Rydberg blockade on a king's graph with vacancies (42 atoms), at detuning Δ = 4

42 atoms sit on a square grid of spacing 1 (dots are empty):
  1  2  3  4  5  6  7
  8  9 10 11 12 13 14
  . 15  . 16 17 18 19
 20 21 22 23  . 24 25
 26  . 27 28 29 30  .
 31 32 33 34 35 36 37
 38 39 40  .  . 41 42
A radius of 1.6 blockades 113 pairs. No such pair may be doubly excited. In units of half the Rabi frequency, H = −Σ σˣᵢ − Δk on the allowed configurations, where k counts excited atoms and Δ = 4. Bound the lowest energy E₀.

Bounds, including those on Hψ/ψ, ⟨k⟩ and the cliques' levels, are rounded outwards (lower ones down, upper ones up). Widths come from the printed bounds.

Keeping the blockade only inside the cliques {1,2,8,9}, {3,4,10}, {5}, {6,7,13,14}, {11,12,16,17}, {15,20,21}, {18,19,24,25}, {22,23,27,28}, {26}, {29,30,35,36}, {31,32,38,39}, {33,34,40}, {37,41,42} enlarges the space, which can only lower the energy. Each clique is then a superatom whose drive grows as √size, with lowest level −(4 + √(16 + 4×4))/2 > −4.829, −(4 + √(16 + 4×3))/2 > −4.646 and −(4 + √(16 + 4×1))/2 > −4.237, so E₀ ≥ −7×4.829 − 4×4.646 − 2×4.237 = −60.861. Keeping it inside the larger parts {1…21} and {22…42}, with 2572 and 2832 states, certified diagonalization gives E₀ ≥ −30.520 − 30.664 = −61.184.

Off-diagonal elements are ≤ 0, so E₀ ≥ min Hψ/ψ for any ψ > 0 (Barta). The N(k) configurations with k excitations leave at most F(k) atoms free to be excited. Take ψ = 1.35ᵏ. Then Hψ/ψ (last column) is lowest for an excited set that leaves the most free:
k | N | F | −k/1.35 − 4k − 1.35F ≥
0 | 1 | 42 | −56.7
1 | 42 | 38 | −56.05
2 | 748 | 35 | −56.74
3 | 7410 | 32 | −57.43
4 | 45,053 | 28 | −56.77
5 | 175,168 | 25 | −57.46
6 | 440,682 | 22 | −58.15
7 | 710,945 | 19 | −58.84
8 | 715,022 | 16 | −59.53
9 | 427,097 | 13 | −60.22
10 | 142,032 | 11 | −62.26
11 | 24,728 | 7 | −61.6
12 | 2001 | 4 | −62.29
13 | 51 | 0 | −61.63
So this ψ gives E₀ ≥ −62.29. From above, ψ = 10.2ᵏ weights the rows by N×104.04ᵏ, mostly k = 11 (3.1%), k = 12 (26.5%) and k = 13 (70.2%). The unrounded weights give ⟨k⟩ ≥ 12.6669, so E₀ ≤ −(4 + 2/10.2)⟨k⟩ ≤ −53.15.

Now let ψ be any function of k. Barta gives E₀ ≥ −61.81 if every ratio r(k) = ψ(k+1)/ψ(k) has F(k)r(k) ≤ 61.81 − 4k − k/r(k−1). Rounding each down:
  r(0) = 61.81/42 → 1.471
  r(1) = (61.81 − 4 − 1/1.471)/38 → 1.503
  r(2) = (61.81 − 8 − 2/1.503)/35 → 1.499
  r(3) = (61.81 − 12 − 3/1.499)/32 → 1.494
  r(4) = (61.81 − 16 − 4/1.494)/28 → 1.54
  r(5) = (61.81 − 20 − 5/1.54)/25 → 1.542
  r(6) = (61.81 − 24 − 6/1.542)/22 → 1.541
  r(7) = (61.81 − 28 − 7/1.541)/19 → 1.54
  r(8) = (61.81 − 32 − 8/1.54)/16 → 1.538
  r(9) = (61.81 − 36 − 9/1.538)/13 → 1.535
  r(10) = (61.81 − 40 − 10/1.535)/11 → 1.39
  r(11) = (61.81 − 44 − 11/1.39)/7 → 1.413
  r(12) = (61.81 − 48 − 12/1.413)/4 → 1.329
and finally 61.81 − 52 − 13/1.329 ≈ 0.028 ≥ 0. This is a tridiagonal eigenproblem with squared off-diagonals (k+1)F(k) = 42, 76, 105, 128, 140, 150, 154, 152, 144, 130, 121, 84, 52. Rayleigh's upper bound replaces F(k) by its mean (k+1)N(k+1)/N(k), giving 42, 71.2, 89.2, 97.3, 97.2, 90.6, 79.1, 64.4, 48.4, 33.3, 21.1, 11.7, 4.31.

Barta's and Rayleigh's bounds, each optimized separately, with parameters counted after symmetry and widths relative to the 1.19 that driving provably gains below −52:
  ψ(k), from the two tridiagonal eigenvalues (13 parameters): [−61.81, −53.19], 724%
The cliques do better from below, and narrow that to [−60.861, −53.19], 645%.

Elsewhere ψ(k) gives [−8.85, −8.10] at Δ = −4, [−23.15, −17.93] at Δ = 0, [−40.22, −30.03] at Δ = 2 and [−262.55, −260.21] at Δ = 20. For large Δ the ends approach −13Δ − 52/Δ and −13Δ − 4.31/Δ.